Second-order bounds on the electron repulsion of divinyl ketone

Divinyl ketone, C₅H₆O, is the planar all-trans zigzag CH₂–CH–C(O)–CH–CH₂, numbered 1 to 5 in that order, with O6 on C3. Its chain bonds lie in the yz plane at ±30° to +y, with the even atoms towards +z, and all its angles are 120°. Its bonds, and their symmetric copies, are C1–C2 = 1.34, C2–C3 = 1.50, C3–O6 = 1.22 and C–H = 1.09 Å. Ĥ is the Coulomb Hamiltonian of 6 π electrons (38 more are frozen) in 6 orbitals: π₁² π₂² π₃² of Hartree–Fock (RHF) in cc-pVDZ, and the 3 virtual π combinations closest to the STO-3G space. Its rounded integrals define a finite-basis problem, not the continuum one. Energies are in Eh, with totals counted from E(RHF) = −267.671 Eh. The Fock levels are π₁ −0.544 (45% on O6), π₂ −0.385 (26% each on C2 and C4), π₃ −0.379 (24% on O6), π₄ 0.161 (28% on C3), π₅ 0.276 (26% each on C1 and C5) and π₆ 0.402 (35% on C3). Percentages are uncertified weights of orbitals on atoms and, below, of vectors in excitations i → a of the RHF determinant (only the largest are listed).

ψ is the lowest of 95 ¹A₁ states (in C₂v), and A is the electron repulsion, Σ1/r_ij over pairs of the 6 active electrons (in Eh). Operators are projected on these states. Enclose ⟨A⟩ in ψ with a width quadratic in the error of the trial states φ: configuration interaction truncated by excitation rank. A sharp floor under the second level may be used. Bounds are rounded outwards. Widths are taken from the printed bounds; other table entries, intermediate steps and diagnostics use unrounded values.

As exceptions, shares of the width and ratios quoted in the text come from the printed numbers. The bound s on the sine of φ's angle to ψ is rounded up.

On the ¹A₁ states, verified factorizations give A₋ = 3.41 ≤ A ≤ A₊ = 5.74. The second ¹A₁ level (57% π₃ → π₄), rounded down, is β = 0.278. A verified Cholesky factorization of Ĥ − β plus a rank-one term proves that only ψ lies below it (this step needs the whole matrix, and is not timed below). Let E and a be the means in φ, r = (Ĥ − E)φ, σ = ‖r‖ and f = (A − a)φ. By Temple and Eckart, the sine of φ's angle to ψ is at most s = σ/√(σ² + (β − E)²).

For x ⊥ φ, subtracting [Ĥ, |x⟩⟨φ| − |φ⟩⟨x|] from A leaves ⟨A⟩ unchanged since ψ is an eigenstate (the hypervirial theorem). In φ, the mean becomes a′ = a − 2⟨r, x⟩ and the spread ρ = ‖f − Kx‖, where K is Ĥ − E projected off φ. Splitting ψ along and across φ then puts ⟨A⟩ between a′ ∓ 2sρ + s²(A∓ − a′ ∓ 2σ‖x‖), and solving Kx ≈ f removes the term linear in s.

CISDTQ has E = −0.0767 and σ = 0.01419, so s = 0.01419/√(0.01419² + 0.3547²) ≈ 0.0400. It has a = 3.67978, ‖f‖ = 0.2934 and ⟨r, f⟩ = 0.000216. On f, K has mean 0.58181 and root mean square 0.64219, so the best multiple is x = (0.58181/0.64219²) f = 1.41 f, with ρ = 0.2934×√(1 − (0.58181/0.64219)²) ≈ 0.124. With x minimizing ρ among m vectors f, Kf, …:
m | ms | ρ | ‖x‖ | a′ | 2sρ | lower | upper
0 | – | 0.293 | 0 | 3.67978 | 0.0235 | 3.655 | 3.707
1 | 0.8 | 0.124 | 0.414 | 3.67917 | 0.00993 | 3.668 | 3.693
2 | 2 | 0.0516 | 0.578 | 3.67940 | 0.00413 | 3.674 | 3.687
4 | 4 | 0.0113 | 0.631 | 3.67926 | 0.000900 | 3.6779 | 3.6835
8 | 6 | 0.000520 | 0.637 | 3.67925 | 4.16×10⁻⁵ | 3.6787 | 3.6827
16 | 8 | 1.23×10⁻⁶ | 0.637 | 3.67925 | 9.83×10⁻⁸ | 3.6787 | 3.6826

At m = 8 the bounds are 3.67925 − 4.16×10⁻⁵ − 0.00160×(0.269 + 0.018) and 3.67925 + 4.16×10⁻⁵ + 0.00160×(2.061 + 0.018). The two terms in ρ are then 2.1% of the width, against 90% at m = 0. The last x is 56% π₃ → π₄ and 14% π₂ → π₅, and its largest contributions to a′ − a are −0.00033 (π₁² π₂² π₃² → π₄² π₅² π₆²), −0.00013 (π₁² π₂² π₃ → π₄ π₅² π₆²) and −4.8×10⁻⁵ (π₁² π₂ π₃² → π₄² π₅ π₆²).

Diagonalization gives 3.6793, from which these errors are counted. Each row uses the first m within 15% of its best width (before clipping to A's range), and the last column divides its width by 0.165, the distance from RHF's 3.844 to the uncertified true 3.679 (A₋ or A₊ marks a bound no better than that):
φ | dimension | σ | s | error of a | of the last a′ | width at m = 0 | m used | lower | upper | relative width
RHF | 1 | 0.245 | 0.662 | 0.16 | −0.045 | 1.8 | 2 | A₋ | 4.9 | 9.0
CISD | 31 | 0.0831 | 0.231 | 0.020 | −0.00067 | 0.41 | 4 | 3.65 | 3.81 | 0.97
CISDT | 64 | 0.0809 | 0.225 | 0.016 | −0.00051 | 0.40 | 4 | 3.65 | 3.80 | 0.91
CISDTQ | 89 | 0.0142 | 0.0400 | 0.00052 | −1.6×10⁻⁵ | 0.052 | 8 | 3.6787 | 3.6827 | 0.024
CISDTQ5 | 94 | 0.0125 | 0.0352 | 0.00033 | −9.4×10⁻⁶ | 0.045 | 8 | 3.6788 | 3.6819 | 0.019

From CISD to CISDTQ5, s falls 6.6-fold, the plain width 9.1-fold and the corrected one 52-fold. The RHF value, 3.84403, is first excluded by CISD, and CISDTQ5 proves that correlation in this space lowers ⟨A⟩ by 0.1621 to 0.1653 Eh.

Changing C3–O6 from 1.22 Å, with new orbitals, CISDTQ5 gives:
C3–O6 | RHF | range | s | m | ρ | a′ | lower | upper
1.10 Å | 3.89 | [3.43, 5.93] | 0.030 | 8 | 0.00045 | 3.7404 | 3.7400 | 3.7424
1.30 Å | 3.81 | [3.38, 5.62] | 0.040 | 8 | 0.00072 | 3.6436 | 3.6431 | 3.6469
1.50 Å | 3.76 | [3.32, 5.38] | 0.051 | 8 | 0.0019 | 3.5793 | 3.5783 | 3.5842

So ⟨A⟩ falls at each step from 1.10 Å to 1.50 Å.